⁴⁵Ti in the f7/2–p3/2–p1/2–f5/2 shell model with a surface delta force

⁴⁵Ti is modelled as two protons and three neutrons outside an inert ⁴⁰Ca core, in the finite basis of the orbits 0f7/2, 1p3/2, 1p1/2 and 0f5/2 at ε = 0, 2.1, 4 and 6.5 MeV. They interact only through the surface delta force −4πA δ(Ω₁₂), with all radial integrals set to 1 and A = 0.25 MeV for pairs of isospin 0 and 0.4 MeV for isospin 1. Bound the ground-state energy E, the lowest of 21,691 levels.

Bounds are rounded outwards (lower ones down, upper ones up). Gaps come from the printed numbers, and each set of other percentages is rounded to sum to 100%, counting any unlisted rest.

Some diagonal elements of the interaction V, in MeV:
f7/2–f7/2, J = 0…7: −1.60, −0.52, −0.38, −0.25, −0.19, −0.23, −0.09, −0.41
f7/2–p3/2, J = 2…5: −0.34, −0.38, −0.03, −0.67 (T = 0) and −0.82, 0, −0.25, 0 (T = 1)
p3/2–p3/2, J = 0…3: −0.80, −0.30, −0.16, −0.30
Between J = 0 pairs in f7/2, p3/2, p1/2, f5/2, V ≈ [−1.60, −1.13, −0.80, −1.39; −1.13, −0.80, −0.57, −0.98; −0.80, −0.57, −0.40, −0.69; −1.39, −0.98, −0.69, −1.20].

Average over all determinants of protons (f7/2)², neutrons (f7/2)³. Pair counts times means of the unrounded V, isospin 0 then 1, are 3.375·(−0.3333) + 6.625·(−0.2286) for f7/2–f7/2. With Σε = 0, this centroid gives E ≤ −2.63.

H is the sum over 10 pairs of V + (ε₁ + ε₂)/4, whose lowest eigenvalues, with their (J, T), are at least −3.011 (0, 1), −1.654 (2, 1), −1.405 (1, 0) and −0.940 (3, 0). So E ≥ 10·(−3.011) ≥ −30.11. By Sasaki's bound one pair state holds at most (5 − 1)/2 = 2 pairs, so filling the multiplets gives E ≥ 6·(−3.011) + 4·(−1.654) ≥ −24.69.

Minimizing ⟨H⟩ over two-body density matrices that obey necessary conditions gives a lower bound. Coupled to good angular momentum, the matrix has 195 entries, with ⟨T²⟩ ≥ 3/4. D, Q and G require ⟨O†O⟩ ≥ 0 for O = aa, a†a† and a†a, and T1 and T2 require ⟨O†O + OO†⟩ ≥ 0 for a†a†a† and a†a†a, in blocks labelled by the rank and isospin of O. Where a row's optimum clearly violates a block not yet imposed, one is named.
conditions | blocks, largest size | E ≥ | gap | violated eigenvalue | time
D | 14, 8 | −30.11 | 485% | G(1, 0): −0.61 | 60 ms
DQ | 28, 8 | −30.11 | 485% | G(1, 0): −0.61 | 0.1 s
DG | 30, 13 | −10.66 | 71% | T2(3/2, 1/2): −0.040 | 0.2 s
DQG | 44, 13 | −10.66 | 71% | T2(3/2, 1/2): −0.040 | 0.2 s
+T1 | 63, 61 | −10.66 | 71% | T2(3/2, 1/2): −0.040 | 2 s
+T2 | 84, 183 | −9.35 | 43% | – | 34 s
From above, Hartree–Fock (0.2 s) gives −5.56 and diagonalization (21,691 states, 1 s) gives −7.33. So −9.35 ≤ E ≤ −7.33 MeV, with the lower bound from the +T2 row, whose own certificate isn't printed. Gaps to that upper bound are shares of 4.70 MeV, the trial state's gain below the centroid.

In the trial state, the DQG certificate's squares make up its gap of 3.33 MeV (G 73%, D 27%). Of its 16 G blocks, these matter most. Listed, from unrounded values, are the lowest eigenvalue at the DQ optimum, the MeV lost if the block is dropped, its squares' value in the trial state, and the main transitions in its leading square.
block | eigenvalue | loss | value | transitions
(1, 0) | −0.61 | 1.8 | 0.46 | 51% f5/2→f5/2, 20% f7/2→f7/2, 15% f5/2→f7/2
(3, 0) | −0.61 | 0.72 | 0.62 | 28% f5/2→f7/2, 27% f5/2→f5/2, 20% p1/2→f7/2
(5, 0) | −0.61 | 0.27 | 0.46 | 41% p3/2→f7/2, 35% f7/2→f7/2, 15% f7/2→p3/2
(2, 0) | −0.45 | 0.096 | 0.18 | 28% f5/2→p3/2, 22% f5/2→p1/2, 22% f5/2→f7/2
(1, 1) | −0.07 | 0.070 | 0.19 | 58% f5/2→f7/2, 12% p1/2→p3/2, 10% f5/2→f5/2
(2, 1) | −0.05 | 0.035 | 0.14 | 24% f5/2→p3/2, 21% f5/2→p1/2, 18% p3/2→f7/2
(4, 0) | −0.45 | 0.034 | 0.09 | 43% f5/2→p3/2, 39% f5/2→f7/2, 9% p3/2→f5/2
(3, 1) | −0.07 | 0.013 | 0.18 | 29% p1/2→f7/2, 28% f5/2→f7/2, 14% p3/2→p3/2

The orbits' occupations (uncertified), and the number of pairs in the fullest J = 0 isotriplet, with I the total spin:
optimum | f7/2 | p3/2 | p1/2 | f5/2 | pairs | ⟨I²⟩
DQ | 3.25 | 0.89 | 0.29 | 0.56 | 10.00 | −179.1
DQG | 3.90 | 0.76 | 0.17 | 0.18 | 2.38 | 0.3
+T1 | 3.90 | 0.76 | 0.17 | 0.18 | 2.38 | 0.3
+T2 | 4.04 | 0.68 | 0.13 | 0.15 | 1.84 | 0.7
Hartree–Fock | 4.10 | 0.74 | 0.10 | 0.06 | 0.51 | 30.8
diagonalization | 4.30 | 0.51 | 0.09 | 0.10 | 1.50 | 15.8

With ⟨H⟩ ≤ −7.33 added, the last rung proves that the lowest state has, on average, 2.46 to 4.96 nucleons in f7/2, 0.00 to 2.14 in p3/2, 0.00 to 0.86 in p1/2 and 0.00 to 0.77 in f5/2.